Inner projections for two anyons with statistics parameter 1/3 in a trap, with dipolar repulsion

Two anyons in a plane gain the phase exp(iπα), α = 1/3, on exchange, and their wavefunction vanishes at contact. They have H = ½(p₁² + p₂² + r₁² + r₂²) + V in oscillator units, with V = 80/r³ at distance r. E is the lowest level with relative angular momentum 2 + α and an unexcited centre of mass.

Bounds are rounded outwards (lower ones down, upper ones up). Gaps come from the printed numbers.

Write the state as f(r) times the free r^(7/3) exp(−r²/4). On f, H = 13/3 + K + V, and means ⟨…⟩ have the weight r^(17/3) exp(−r²/2). Here Krᵏ = k rᵏ − k(k + 14/3) rᵏ⁻², so Kr = −(17/3)/r + r and Kr² = −40/3 + 2r². Its levels are 0, 2, 4, 6, … ⟨Krᵏ⟩ = 0 and ⟨r⟩ = μ = √2 Γ(23/6)/Γ(10/3) ≈ 2.487298 give ⟨r⁻¹⟩ = (3/17)μ, ⟨r²⟩ = 20/3, ⟨r³⟩ = (23/3)μ, ⟨r⁴⟩ = 520/9, ⟨r⁵⟩ = (667/9)μ, ⟨r⁶⟩ = 16640/27 and ⟨r⁷⟩ = (23345/27)μ.

Schwarz's inequality gives V ≥ |g⟩⟨g|/⟨g²/V⟩ for any g. Choosing g = (K − ε)f makes this weaker repulsion solvable: it lifts as many of K's levels above ε as the quadratic form G = ⟨fg⟩ + ⟨g²/V⟩ has negative directions. Try f = 1, with Kf = 0 and 1/V = r³/80:
⟨r³f²⟩ = ⟨r³⟩ = (23/3)μ.
So G ≈ 0.23837ε² − ε, negative from 0 to 4.195. K's next level is 2, so this proves only E − 13/3 ≥ 2.

At ε = 3.106, two levels must be lifted:
f = 1 + 0.1392r − 0.1304r²
g ≈ −0.7888/r − 1.36733 − 0.293155r + 0.144222r² (used unrounded)
⟨fg⟩ ≈ −0.8668
⟨g²/V⟩ ≈ 0.3666;
f = 1 − 1.547r + 0.5371r²
g ≈ 8.76633/r − 10.2673 + 3.25798r − 0.594033r² (used unrounded)
⟨fg⟩ ≈ −2.52544
⟨g²/V⟩ ≈ 2.52488.
G ≈ [[−0.5002, −0.000201], [−0.000201, −0.00056]] is negative definite, so E − 13/3 ≥ 3.106. Bazley's projection on 1, 2, 4, 8 and 16 of K's eigenfunctions gives 2.000, 3.062, 3.14197, 3.142226 and 3.14224053.

Building f from the first n of 1, r, r², …, with Rayleigh–Ritz in the same, encloses E − 13/3. Gaps are relative to V's shift of this level, about 3.14.
n | lower | upper | gap | time
2 | 2.90 | 4.09 | 38% | 8 ms
3 | 3.10 | 3.23 | 4.1% | 9 ms
4 | 3.14222 | 3.14238 | 0.0051% | 10 ms
6 | 3.142231 | 3.142259 | 0.00089% | 20 ms
8 | 3.14224053 | 3.14224107 | 1.7×10⁻⁵% | 30 ms
12 | 3.1422409461 | 3.1422409548 | 2.8×10⁻⁷% | 50 ms
So 7.4755742794 ≤ E ≤ 7.4755742882.